Two bosons and an impurity in a one-dimensional trap

Two identical bosons A of mass 4 and an atom B of mass 1 move on a continuous line, each in a harmonic trap with ħ = ω = 1. Pairs repel by gδ(x − x′), with g(AA) = 3 and g(AB) = 2. E is the third level of odd parity of the internal motion, without the centre of mass's ½.

Bounds are rounded outwards (lower ones down, upper ones up). Gaps come from the printed numbers.

In mass-scaled coordinates this is a plane oscillator, where a pair of reduced mass μ makes a δ line of strength γ = g√μ: 3√2 = 4.2426 for AA and 2√(4/5) = 1.7889 for AB. Each ordering fills a wedge of angle φ, with cos²φ = 2 × (4/5)/4² = 1/10 (71.565°) for AAB and cos²φ = (4/5) × (4/5)/1² = 16/25 (36.870°) for ABA. Free levels are 2, 4, 4, 6, 6, 6, 8, 8, …, and hard cores on all three pairs give 1 + 360°/71.565° in AAB, so 4 ≤ E ≤ 6.031.

In the free states with (3, 0) and (1, 2) quanta along and across AA, √π V = 4.2426 × [[1, 0], [0, 1/2]] + 2 × 1.7889 × [[49/400, −0.1169], [−0.1169, 31/80]] ≈ [[4.681, −0.418], [−0.418, 3.508]], with eigenvalues 3.374 and 4.815, so first order estimates 4 + 4.815/√π = 6.717, beyond even the hard-core value.

Weinstein weakens each line by letting it act on only n Hermite modes. With G their free resolvent, each negative eigenvalue of 1/γ + G(ε) is a level lifted above ε. Take ε = 4.71 and the mode x exp(−x²/2), which leaves 3.21 for the motion across. On one line G = Γ(−1.355)/2Γ(−0.855) = −0.1922. Between lines whose directions differ by θ, √π G = Σⱼ C(2j, j) 4⁻ʲ cos²ʲ⁻¹θ (cos²θ − 2j sin²θ)/(2j + 2 − ε):
AA and AB, θ = 71.565°: √(1/10) × [−1/2.71 + (17/20)/0.71 − (21/160)/1.29 − (53/3200)/3.29 − 0.00194/5.29 + …], so the whole series gives G = 0.1286
AB and the other AB, θ = 180° − 36.870°: −√(16/25) × [−1/2.71 + (1/25)/0.71 − (24/125)/1.29 − (608/3125)/3.29 − 0.161/5.29 + …], so G = 0.2669.
On AA and the normalized sum of the AB modes (whose coupling to AA gains √2), 1/γ + G = [[0.2357 − 0.1922, 0.1819], [0.1819, 0.5590 − 0.1922 + 0.2669]], with eigenvalues −0.0081 and 0.685. Of three free levels under 4.71, two can stay, so E ≥ 4.71. At 4.76, [[0.082, 0.163], [0.163, 0.674]] lifts zero of three, too few.

Rayleigh–Ritz with polynomials in each wedge's polar coordinates gives upper bounds. Gaps are relative to the shift from 4, about 1.24.
n | trial functions | lower | upper | gap | time
1 | hard cores | 4.71 | 6.04 | 107% | 70 ms
2 | hard cores | 5.22 | 6.04 | 66% | 70 ms
4 | 40 | 5.23944 | 5.23979 | 0.028% | 90 ms
8 | 84 | 5.2394843 | 5.2394856 | 0.00010% | 0.14 s
16 | 180 | 5.23948525 | 5.23948532 | 5.6×10⁻⁶% | 0.28 s
So 5.23948525 ≤ E ≤ 5.23948532. Eight modes give 4.443 without AA (whose trial ⟨V⟩ is 0.286) and 4.765 without AB (whose trial ⟨V⟩ is 0.261).

The same methods enclose the other low levels of this symmetry.
level | free | bounds (lower at n = 8) | all cores hard
lowest | 2 | [2.987687, 2.987721] | 1 + 180°/71.565° ≈ 3.515 in AAB
second | 4 | [4.91587, 4.91600] | 3 + 180°/71.565° ≈ 5.515 in AAB
fourth | 6 | [6.86012, 6.86039] | 5 + 180°/71.565° ≈ 7.515 in AAB
fifth | 6 | [7.177692, 7.177700] | 3 + 360°/71.565° ≈ 8.030 in AAB
sixth | 6 | [7.389546, 7.389554] | 1 + 540°/71.565° ≈ 8.546 in AAB

Scaling all couplings:
g(AA), g(AB) | lower at n = 16 | upper
0.3, 0.2 | 4.2418485 | 4.2418487
1.5, 1 | 4.8517309 | 4.8517312
6, 4 | 5.5724788 | 5.5724790
30, 20 | 5.9311290 | 5.9311291